Building the Kantorovich potential of four electrons on 10 sites of a triangular lattice

A finite lattice model has four electrons, at most one per site. Along two unit vectors at 60°, the sites are A (4,0), B (5,0), C (6,0), D (2,1), E (3,1), F (4,1), G (2,2), H (4,2), J (1,3), K (0,4):

      A B C
   D E F
    G   H
   J
  K

The Coulomb pair energy 100/r is rounded to w = 100, 58, 50, 38, 33, 29, 28, 25, 23, 22, 19 at squared distances r² = 1, 3, 4, 7, 9, 12, 13, 16, 19, 21, 28. The mean occupations are ρ = A 0.2, B 0.25, C 0.2, D 0.15, E 0.25, F 0.45, G 0.25, H 0.95, J 0.35, K 0.95. A plan is a mixture of configurations (lists of occupied sites) with these means, and V is the least mean repulsion of any plan. No quantum state with these occupations has less.

The pair energies are
    B   C  D   E   F   G   H   J   K
A 100  50 58 100 100  50  50  33  25
B     100 38  58 100  38  58  28  22
C         28  38  58  29  50  23  19
D            100  50 100  38  58  38
E                100 100  58  50  33
F                     58 100  38  28
G                         50 100  50
H                             38  29
J                                100

Given any potential u on the sites, call a configuration's repulsion minus its sum of u its net energy. If c is the lowest of the 210 net energies, averaging gives V ≥ c + Σ u_i ρ_i. Start from the Hartree potential Σ_{j≠i} w_ij ρ_j, rounded: u = A 209, B 201, C 156, D 192, E 231, F 239, G 221, H 153, J 213, K 116. The lowest is CDFJ, with c = 255 − 156 − 192 − 239 − 213 = −545, so V ≥ −545 + 702.7 = 157.7.

If every lowest configuration has at most k electrons in a set S, but ρ(S) > k, raising u on S by δ gains δ(ρ(S) − k), until a fuller configuration ties. Each step scans many sets for an S with a large gain. It lists the configurations that are lowest, then one that ties with them soonest and its present net energy.
1. S = FHK has ρ = 2.35 but gets 1 from CDFJ. CFGK has 2 there, at 242 − 156 − 239 − 221 − 116 = −490, so δ = 55. Now u = (209, 201, 156, 192, 231, 294, 221, 208, 213, 171), c = −600, V ≥ 231.95.
2. S = ABCHJK has ρ = 2.9 but gets 2 from CDFJ, CFGK. ACHJ has 4 there, at 244 − 209 − 156 − 208 − 213 = −542, so δ = 58/2 = 29. Now u = (238, 230, 185, 192, 231, 294, 221, 237, 242, 200), c = −658, V ≥ 258.05.
3. S = HK has ρ = 1.9 but gets at most 1 from ACHJ, CDFJ, CFGK. AGHK has 2 there, at 254 − 238 − 221 − 237 − 200 = −642, so δ = 16. Now u = (238, 230, 185, 192, 231, 294, 221, 253, 242, 216), c = −674, V ≥ 272.45.
4. S = CDEGHJK has ρ = 3.1 but gets 3 from ACHJ, AGHK, AHJK, CFGK. CEHK has 4 there, at 227 − 185 − 231 − 253 − 216 = −658, so δ = 16. Now u = (238, 230, 201, 208, 247, 294, 237, 269, 258, 232), c = −722, V ≥ 274.05.
5. S = BDEFJ has ρ = 1.45 but gets at most 1 from ACHJ, AGHK, AHJK, CEHK, CFGK. BEHK has 2 there, at 258 − 230 − 247 − 269 − 232 = −720, so δ = 2. Now u = (238, 232, 201, 210, 249, 296, 237, 269, 260, 232), c = −724, V ≥ 274.95.
6. S = GH has ρ = 1.2 but gets 1 from ACHJ, AHJK, BEHK, CEHK, CFGK, DFHK, FHJK. BGHK has 2 there, at 247 − 232 − 237 − 269 − 232 = −723, so δ = 1. Now u = (238, 232, 201, 210, 249, 296, 238, 270, 260, 232), c = −725, V ≥ 275.15.
7. S = AEFGH has ρ = 2.1 but gets 2 from ACHJ, AHJK, BEHK, BGHK, CEHK, CFGK, DFHK, FHJK. AGHK has 3 there, at 254 − 238 − 238 − 270 − 232 = −724, so δ = 1. Now u = (239, 232, 201, 210, 250, 297, 239, 271, 260, 232), c = −727, V ≥ 275.25.

The lowest configurations can now be mixed into ρ, and such a plan attains the bound:
probability | configuration | repulsion | sum of u
0.25 | FHJK | 100 + 38 + 28 + 38 + 29 + 100 = 333 | 1060
0.15 | BEHK | 58 + 58 + 22 + 58 + 33 + 29 = 258 | 985
0.15 | DFHK | 50 + 38 + 38 + 100 + 28 + 29 = 283 | 1010
0.1 | AGHK | 50 + 50 + 25 + 50 + 50 + 29 = 254 | 981
0.1 | BGHK | 38 + 58 + 22 + 50 + 50 + 29 = 247 | 974
0.1 | CEHK | 38 + 50 + 19 + 58 + 33 + 29 = 227 | 954
0.05 | ACHJ | 50 + 50 + 33 + 50 + 23 + 38 = 244 | 971
0.05 | AHJK | 50 + 33 + 25 + 38 + 29 + 100 = 275 | 1002
0.05 | CFGK | 58 + 29 + 19 + 58 + 28 + 50 = 242 | 969
Hence V = 0.25·333 + 0.15·258 + 0.15·283 + 0.1·254 + 0.1·247 + 0.1·227 + 0.05·244 + 0.05·275 + 0.05·242 = 275.25, which is 75.83 below the mean field, Σ_{i<j} w_ij ρ_i ρ_j = 351.08. Relative to that 75.83, the gap was 155% initially, 23% after step 2, 1.6% after step 4 and 0.13% after step 6.

Since c doesn't depend on ρ, the same u is a tangent bound for every other density:
charge moved | tangent bound | exact | an optimal plan
0.15 from C to F | 275.25 + 0.15·96 = 289.65 | 290.75 | 0.3 FHJK + 0.25 BEHK + 0.15 AGHK + 0.15 DFHK + 0.05 AFHJ + 0.05 CFGK + 0.05 FGHK
0.15 from K to E | 275.25 + 0.15·18 = 277.95 | 279.35 | 0.25 BEHK + 0.15 AGHK + 0.15 CEHJ + 0.15 DFHK + 0.15 FHJK + 0.05 AFHJ + 0.05 CFGK + 0.05 FGHK
0.25 from E to G | 275.25 − 0.25·11 = 272.5 | 273.6 | 0.25 BGHK + 0.25 FHJK + 0.15 DFHK + 0.1 AGHK + 0.1 CGHK + 0.05 ACHJ + 0.05 AHJK + 0.05 CFGK
0.3 from K to D | 275.25 − 0.3·22 = 268.65 | 270.05 | 0.4 DFHK + 0.15 AGHK + 0.15 BEHJ + 0.1 CEHJ + 0.05 ACHJ + 0.05 BDHJ + 0.05 BGHK + 0.05 CFGK